A lower bound from overlapping impurity models for an acyclic C₁₂H₁₄ non-Kekulé diradical in the Hubbard model

The molecule is C₁₂H₁₄, with the SMILES [CH2]C=CC(=C)C=CC([CH2])=CC=C. Its 12 carbons, numbered in that order, have one π orbital each, and the 11 bonds are 1–2–3–4–5, 6–7–8–9, 10–11–12, 4–6 and 8–10. The Hamiltonian is H = −t Σ hᵢⱼ + U Σ nᵢ↑nᵢ↓, where hᵢⱼ = Σσ (c†ᵢσ cⱼσ + h.c.) hops along a bond. Here t = 1 and U = 1, so energies are in units of t.

We bound E₀, the lowest energy of this finite lattice model with 12 π electrons, by writing H as small impurity models plus free electrons.

Bounds are rounded outwards (lower ones down, upper ones up). Gaps and their percentages come from the printed numbers.

The Hückel levels are ±2.085, ±1.837, ±1.329, ±1.109, ±0.532 and 0 (twice), so 12 free electrons leave an open shell, with two in the two orbitals at 0. The best determinant found, which breaks spin symmetry with |n↑ − n↓| up to 0.45, gives −10.991 and a Lanczos vector of spin 0 over 853,776 determinants gives E₀ ≤ −11.204. The difference, 0.213, serves as the correlation energy.

Let P be the spin-summed density matrix of free electrons at a temperature τ. For τ = 0.2, the best of seven tried for single atoms, the chemical potential is 0.00 and the occupations, each rounded from its full value, are over 1.99 (×3), 1.99, 1.87, 1.00 (×2), 0.13, 0.01 and under 0.01 (×3). In P, atom i is tied to just one other orbital, its bath fᵢ ∝ Σ Pᵢⱼcⱼ over j ≠ i. Since n↑n↓ = 0.5(n − 1)² + 0.5(n − 1), we take from H, for each atom, the two-orbital piece 0.5(nᵢ − 1)² − vΣσ(c†ᵢσfᵢσ + h.c.), with fᵢ normalized. What remains has no interaction, and the lowest energies of all the parts add up to a lower bound, although the fᵢ overlap. A piece's lowest energy is 0.25 − √(0.0625 + 4v²). Below, fᵢ is row i of 100P, rounded and without its smallest entries, for the first of the equivalent atoms; v is tuned; and the slack is the piece's mean in the symmetry-averaged trial state less its bound.

atoms | fᵢ ∝ | v | energy ≥ | slack
1, 12 | 77c₂ − 17c₄ + 9c₇ − 5c₉ − 3c₁₀ | 0.15 | −0.1406 | 0.072
2, 11 | 77c₁ + 60c₃ − 17c₅ − 8c₆ | 0.7 | −1.1722 | 0.015
3, 10 | 60c₂ + 52c₄ − 15c₇ + 7c₉ + 4c₁₀ − 3c₁₂ | 0.17 | −0.1721 | 0.086
4, 8 | 69c₅ + 52c₃ + 44c₆ − 17c₁ − 7c₈ | 0.59 | −0.9562 | 0.019
5, 9 | 69c₄ − 25c₇ − 17c₂ + 11c₉ + 7c₁₀ − 5c₁₂ | 0.14 | −0.1254 | 0.070
6, 7 | 78c₇ + 44c₄ − 25c₉ − 15c₁₀ + 9c₁₂ − 8c₂ | 0.32 | −0.4371 | 0.023

The 12 pieces add up to at least −6.0072. H's one-body matrix less theirs has eigenvalues e = ±1.2567, ±0.9646, ±0.4553, ±0.2495, ±0.0040 and ±0.0010, and the remainder is Σ e(n − 1) over those orbitals. With 12 electrons Σ e(n − 1) is at least −5.863, so E₀ ≥ −5.863 − 6.0072 = −11.8702. The 12 pieces' slacks add up to 0.570, which is 86% of the 0.6662 between this and the upper bound.

With P unrounded, τ sets how far the baths reach. A piece can also be a bond with its baths (orthogonalized to it and each other), any one-body terms and tuned shares of U. Each bound is found and verified in about 0.1 s for atoms and 0.6 s for bonds, and gaps are shares of the correlation energy.

τ | neighbours' share of Σ Pᵢⱼ², i ≠ j | E₀ ≥ from 12 atoms | gap | E₀ ≥ from 11 bonds | gap
0.1 | 91% | −11.874 | 315% | −11.419 | 101%
0.2 | 93% | −11.858 | 307% | −11.420 | 101%
0.3 | 95% | −11.883 | 319% | −11.421 | 102%
0.5 | 98% | −11.987 | 368% | −11.418 | 100%
0.7 | 99% | −12.068 | 406% | −11.421 | 102%
1 | 99.6% | −12.142 | 440% | −11.437 | 109%
2 | >99.9% | −12.223 | 478% | −11.468 | 124%

At τ = 0.5, the 12 connected triples with their baths (up to six orbitals, 13 s) give E₀ ≥ −11.287, a gap of 39%. Without baths, the bounds and gaps are −13.783 (1211%) for atoms, −12.871 (783%) for bonds, −12.052 (398%) for triples and −11.484 (131%) for connected sets of four. At best, −11.287 ≤ E₀ ≤ −11.204. At other U, the best of those temperatures give:

U | best determinant | E₀ ≤ | τ | E₀ ≥ from atoms | gap | τ | E₀ ≥ from bonds | gap
0.5 | −12.374 | −12.429 | 0.1 | −12.762 | 605% | 0.1 | −12.526 | 176%
2 | −8.437 | −9.124 | 0.5 | −10.358 | 180% | 0.7 | −9.469 | 50%
4 | −5.127 | −6.264 | 1 | −7.967 | 150% | 1 | −6.710 | 39%
8 | −2.703 | −3.593 | 2 | −5.038 | 162% | 2 | −3.937 | 39%